Building a superpotential for the Cornell potential for bottom–charm mesons, one function at a time

In the continuum in three dimensions, H = −0.4∇² + V(r), in GeV and GeV⁻¹, for a reduced mass of 1.25, with V(r) = −0.4/r + 0.15r. Bound the lowest level E with ℓ = 0 and with ℓ = 1 by factorizing H. Errors are relative to the kinetic energy.

Bounds are rounded outwards (lower ones down, upper ones up). Errors come from the printed numbers, unless stated otherwise.

For ℓ = 0 and any φ(r), let A = d/dr − 1/r + φ. On reduced radial functions H = 0.4A†A + L, where L = V + 0.4(φ′ + 2φ/r − φ²), so E ≥ inf L (Barta), as A†A ≥ 0. If the solution of Au = 0 has a finite norm and energy, it gives the upper bound ⟨L⟩. Maximizing inf L is a convex problem. Of 32 candidate terms, each step adds the one that does best and can be rounded and proved in interval arithmetic, with near ties going to the shorter formula. A few of the others, picked by rank, are compared with it, using unrounded and uncertified optima. The tables give each step's bounds, L at a few radii, and the time to round and prove the lower bound. Errors are measured from the middle of the node count's interval.

1. Alone, √(1 + r) leaves an error of 3.2%. Using a constant instead would make it 8.4 times as large, and using 1/(5 + r) instead would make it 14 times as large. With φ = 0.52√(1 + r), L = −0.4/r − 0.10816 + 0.04184r + 0.416√(1 + r)/r + 0.104/√(1 + r) ≥ 0.1921, tightest at r ≈ 1.4. Here u = r exp(−26(1 + r)^(3/2)/75).
2. Adding r e^(−r) removes 71% of the error. That gain would be 95% as large with r/(1 + r²), 67% with 1/(5 + r) and under 1% with 1/r. With φ = 0.546√(1 + r) − 0.106r e^(−r), L = −0.4/r − 0.1192464 + 0.0307536r + 0.4368√(1 + r)/r + 0.1092/√(1 + r) + 0.0463008r√(1 + r)e^(−r) − 0.1272e^(−r) + 0.0424r e^(−r) − 0.0044944r²e^(−2r) ≥ 0.1987, tightest at r ≈ 0.95 and 2.6. Here u = r exp(−0.364(1 + r)^(3/2) − 0.106e^(−r) − 0.106r e^(−r)).
3. Adding a constant removes 76% of the error. That gain would be 98% as large with e^(−0.2r), 68% with r/(25 + r²) and under 1% with 1/r. With φ = 0.575√(1 + r) − 0.04r e^(−r) − 0.0734, L = −0.45872/r − 0.134405024 + 0.01775r + 0.46√(1 + r)/r + 0.033764√(1 + r) + 0.115/√(1 + r) + 0.0184r√(1 + r)e^(−r) − 0.048e^(−r) + 0.0136512r e^(−r) − 0.00064r²e^(−2r) ≥ 0.20075, tightest at r ≈ 1.9.
4. Adding e^(−r) removes 76% of the error. That gain would be 99% as large with r e^(−0.5r). With φ = 0.612√(1 + r) − 0.016r e^(−r) − 0.147 + 0.035e^(−r), φ′ = 0.306/√(1 + r) + 0.016(r − 1)e^(−r) − 0.035e^(−r) and L ≥ 0.20123, tightest at r ≈ 0.87 and 2.4.
5. Adding r/√(1 + r²) removes 49% of the error. That gain would be 80% as large with r e^(−4r²). With φ = 0.612√(1 + r) − 0.022r e^(−r) − 0.162 + 0.05013e^(−r) + 0.0163r/√(1 + r²), φ′ = 0.306/√(1 + r) + 0.022(r − 1)e^(−r) − 0.05013e^(−r) + 0.0163/(1 + r²)^(3/2) and L ≥ 0.201305, tightest at r ≈ 1.0 and 2.6.

A validated node count gives 0.201382901 < E < 0.201382902, with a kinetic energy near 0.291.
step | lower | error | upper | error | L(0.2) | L(0.82) | L(1.5) | L(2.5) | L(4) | time
1 | 0.1921 | 3.2% | 0.20155 | 0.057% | 0.2737 | 0.1998 | 0.1922 | 0.2033 | 0.2383 | 10 ms
2 | 0.1987 | 0.92% | 0.201412 | 0.010% | 0.2900 | 0.1990 | 0.1995 | 0.1987 | 0.2051 | 30 ms
3 | 0.20075 | 0.22% | 0.2013880 | 0.0018% | 0.20326 | 0.20100 | 0.20093 | 0.20125 | 0.20912 | 50 ms
4 | 0.20123 | 0.053% | 0.20138307 | 0.000058% | 0.20312 | 0.20125 | 0.20132 | 0.20124 | 0.20274 | 0.1 s
5 | 0.201305 | 0.027% | 0.201382997 | 0.000033% | 0.201318 | 0.201335 | 0.201363 | 0.201308 | 0.202351 | 0.2 s

Refitting without one term multiplies the final unrounded error by 55 (√(1 + r)), 5.1 (r e^(−r)), 13 (a constant), 4.8 (e^(−r)) and 1.9 (r/√(1 + r²)). At step 3 the dual optimum (uncertified), the lowest-energy distribution that these terms can't rule out, puts probabilities 0.26 and 0.74 at r ≈ 0.541 and 2.04. Its ⟨r⟩ ≈ 1.65 and ⟨V⟩ ≈ −0.0898 compare with the true 1.64 and −0.0900.

For ℓ = 1, L = V + 0.4(φ′ + 4φ/r − φ²).

1. Alone, √(0.5 + r) leaves an error of 6.1%. Using a constant instead would make it 4.2 times as large, and using 1/(10 + r) instead would make it 5.7 times as large. With φ = 0.47√(0.5 + r), L = −0.4/r − 0.04418 + 0.06164r + 0.752√(0.5 + r)/r + 0.094/√(0.5 + r) ≥ 0.524, tightest at r ≈ 2.6. Here u = r² exp(−47(0.5 + r)^(3/2)/150).
2. Adding r/√(100 + r²) removes 91% of the error. That gain would be 88% as large with r/(4 + r²). With φ = 0.3536√(0.5 + r) + 0.78r/√(100 + r²), L = −0.4/r − 0.025006592 + 0.099986816r + 0.56576√(0.5 + r)/r + 0.07072/√(0.5 + r) − 0.2206464r√(0.5 + r)/√(100 + r²) + 1.56/√(100 + r²) − 0.24336r²/(100 + r²) − 0.312r²/(100 + r²)^(3/2) ≥ 0.5403, tightest at r ≈ 2.6. Here u = r² exp(−442(0.5 + r)^(3/2)/1875 − 0.78√(100 + r²)).
3. Adding r/√(0.25 + r²) removes 87% of the error. That gain would be 85% as large with 1/r. With φ = 0.45√(0.5 + r) + 0.532r/√(100 + r²) − 0.1108r/√(0.25 + r²), φ′ = 0.225/√(0.5 + r) + 53.2/(100 + r²)^(3/2) − 0.2216/(1 + 4r²)^(3/2) and L ≥ 0.54166, tightest at r ≈ 1.7 and 3.7.

A validated node count gives 0.541869950 < E < 0.541869951, with a kinetic energy near 0.292.
step | lower | error | upper | error | L(0.8) | L(1.7) | L(2.7) | L(3.8) | L(6) | time
1 | 0.524 | 6.1% | 0.54258 | 0.24% | 0.659 | 0.545 | 0.525 | 0.540 | 0.615 | 10 ms
2 | 0.5403 | 0.54% | 0.5418772 | 0.0025% | 0.5570 | 0.5422 | 0.5403 | 0.5414 | 0.5492 | 40 ms
3 | 0.54166 | 0.072% | 0.54187077 | 0.00028% | 0.54470 | 0.54168 | 0.54172 | 0.54167 | 0.54445 | 70 ms

At step 3 the dual optimum (uncertified), the lowest-energy distribution that these terms can't rule out, puts probabilities 0.481 and 0.519 at r ≈ 1.74 and 3.74. Its ⟨r⟩ ≈ 2.78 and ⟨V⟩ ≈ 0.251 compare with the true 2.78 and 0.250.

These factorizations alone put the excitation energy between 0.34027 and 0.34057.